Which solvable potential comes closest to a power plus a logarithm?

In the continuum in three dimensions, H = −∇² + V(r) (ħ = 1, mass ½), with V(r) = ln r − 0.2/r. With n radial nodes, bound the levels (n = 0, ℓ = 0), (n = 1, ℓ = 0), (n = 0, ℓ = 2) and (n = 2, ℓ = 0) by pointwise comparison with solvable potentials. Errors, in brackets, are relative to the kinetic energy.

Bounds are rounded outwards (lower ones down, upper ones up). Errors and the gap come from the printed numbers.

Let U be V plus the centrifugal term. If U − W ≥ c everywhere, min–max puts each level above c plus W's level, and U − W ≤ c puts it below. Each c is proved in interval arithmetic, for rounded parameters. Only some of the forms tried are listed. On each side the last is the best, leaving aside any that barely improves on a simpler one. Errors are measured from the middle of the node count's interval.

For n = 0, ℓ = 0, U = ln r − 0.2/r, and a validated node count gives 0.9010 < E < 0.9011, with a kinetic energy near 0.574.
- The Coulomb form, W = s(s − 1)/r² − b/r, has the level −b²/(2n + 2s)². With s = 1 and b = 1.51: W = −1.51/r and U − W ≥ 1.27, tightest at r ≈ 1.3. Adding −(1.51/2)² ≈ −0.57003 gives E ≥ 0.699 (35%).
- The Pöschl–Teller form, W = α²s(s − 1)/sinh²(αr) − α²b(b + 1) sech²(αr), has the level −α²(b − s − 2n)² if b > s + 2n. With α = 0.63, s = 0.84 and b = 1.73: W = −0.05334336/sinh²(0.63r) − 1.87451901 sech²(0.63r) and U − W ≥ 1.1271, tightest at r ≈ 0.50 and 2.1. Adding −(0.63·0.89)² ≈ −0.3144 gives E ≥ 0.812 (16%).
- From below, the search found no gain from moving s away from 1 in the Coulomb form.
- The oscillator form, W = s(s − 1)/r² + b²r², has the level b(4n + 2s + 1). With s = 1 and b = 0.37: W = 0.1369r² and U − W ≤ 0.0456, tightest at r ≈ 2.0. Adding 0.37·3 ≈ 1.1100 gives E ≤ 1.156 (44%).
- The trigonometric Rosen–Morse form, W = s(s − 1)α²/sin²(αr) − bα cot(αr), has the level −b²/(2n + 2s)² + α²(n + s)² inside a wall at π/α. With α = 0.5, s = 1.23 and b = 1.66: W = 0.070725/sin²(0.5r) − 0.83 cot(0.5r) and U − W ≤ 1.0336, tightest at r ≈ 0.65 and 2.5. Adding 0.615² − (1.66/2.46)² ≈ −0.0771 gives E ≤ 0.957 (9.7%).
- From above, the search found no gain from moving s away from 1 in the oscillator form.
The gap is 25%. This is how far the two best curves lie from U:
r | 0.42 | 0.92 | 1.7 | 2.8 | 4.1
probability inside r | 2% | 15% | 50% | 85% | 98%
Pöschl–Teller, below | 0.023 | 0.077 | 0.023 | 0.046 | 0.279
trigonometric Rosen–Morse, above | 0.111 | 0.018 | 0.017 | 0.005 | 0.192

For n = 1, ℓ = 0, U = ln r − 0.2/r, and a validated node count gives 1.7756 < E < 1.7757, with a kinetic energy near 0.537.
- Coulomb, with s = 1 and b = 2.93: W = −2.93/r and U − W ≥ 2.0043, tightest at r ≈ 2.7. Adding −(2.93/4)² ≈ −0.5366 gives E ≥ 1.467 (57%).
- Pöschl–Teller, with α = 0.34, s = 0.77 and b = 4.01: W = −0.02047276/sinh²(0.34r) − 2.32241556 sech²(0.34r) and U − W ≥ 1.8595, tightest at r ≈ 0.54 and 4.7. Adding −(0.34·1.24)² ≈ −0.1777 gives E ≥ 1.681 (18%).
- Oscillator, with s = 1 and b = 0.15: W = 0.0225r² and U − W ≤ 1.0086, tightest at r ≈ 4.8. Adding 0.15·7 ≈ 1.0500 gives E ≤ 2.059 (53%).
- Trigonometric Rosen–Morse, with α = 0.28, s = 1.42 and b = 2.49: W = 0.04675776/sin²(0.28r) − 0.6972 cot(0.28r) and U − W ≤ 1.6436, tightest at r ≈ 0.76 and 5.3. Adding 0.6776² − (2.49/4.84)² ≈ 0.1945 gives E ≤ 1.839 (12%).

For n = 0, ℓ = 2, U = ln r − 0.2/r + 6/r², and a validated node count gives 1.96604 < E < 1.96605, with a kinetic energy near 0.524.
- Coulomb, with s = 3 and b = 4.36: W = 6/r² − 4.36/r and U − W ≥ 2.4255, tightest at r ≈ 4.2. Adding −(4.36/6)² ≈ −0.5280 gives E ≥ 1.897 (13%).
- Pöschl–Teller, with α = 0.18, s = 2.52 and b = 6.09: W = 0.12410496/sinh²(0.18r) − 1.39897044 sech²(0.18r) and U − W ≥ 2.37041, tightest at r ≈ 2.8 and 5.8. Adding −(0.18·3.57)² ≈ −0.41293 gives E ≥ 1.9574 (1.6%).
- Oscillator, with s = 3 and b = 0.15: W = 6/r² + 0.0225r² and U − W ≤ 1.0086, tightest at r ≈ 4.8. Adding 0.15·7 ≈ 1.0500 gives E ≤ 2.059 (18%).
- Trigonometric Rosen–Morse, with α = 0.16, s = 3.66 and b = 5.24: W = 0.24923136/sin²(0.16r) − 0.8384 cot(0.16r) and U − W ≤ 2.14067, tightest at r ≈ 3.0 and 6.0. Adding 0.5856² − (5.24/7.32)² ≈ −0.16951 gives E ≤ 1.9712 (0.98%).

For n = 2, ℓ = 0, U = ln r − 0.2/r, and a validated node count gives 2.2409 < E < 2.2410, with a kinetic energy near 0.525.
- Coulomb, with s = 1 and b = 4.36: W = −4.36/r and U − W ≥ 2.4255, tightest at r ≈ 4.2. Adding −(4.36/6)² ≈ −0.5280 gives E ≥ 1.897 (66%).
- Pöschl–Teller, with α = 0.24, s = 0.73 and b = 6.26: W = −0.01135296/sinh²(0.24r) − 2.61778176 sech²(0.24r) and U − W ≥ 2.2582, tightest at r ≈ 0.56 and 7.1. Adding −(0.24·1.53)² ≈ −0.1348 gives E ≥ 2.123 (22%).
- Oscillator, with s = 1 and b = 0.0944: W = 0.00891136r² and U − W ≤ 1.4872, tightest at r ≈ 7.6. Adding 0.0944·11 ≈ 1.0384 gives E ≤ 2.526 (54%).
- Trigonometric Rosen–Morse, with α = 0.19, s = 1.67 and b = 3.42: W = 0.04039229/sin²(0.19r) − 0.6498 cot(0.19r) and U − W ≤ 2.0478, tightest at r ≈ 0.98 and 8.3. Adding 0.6973² − (3.42/7.34)² ≈ 0.2691 gives E ≤ 2.317 (14%).

By these comparisons, the step from (n = 1, ℓ = 0) up to (n = 0, ℓ = 2) is between 0.11 and 0.30, which proves their order.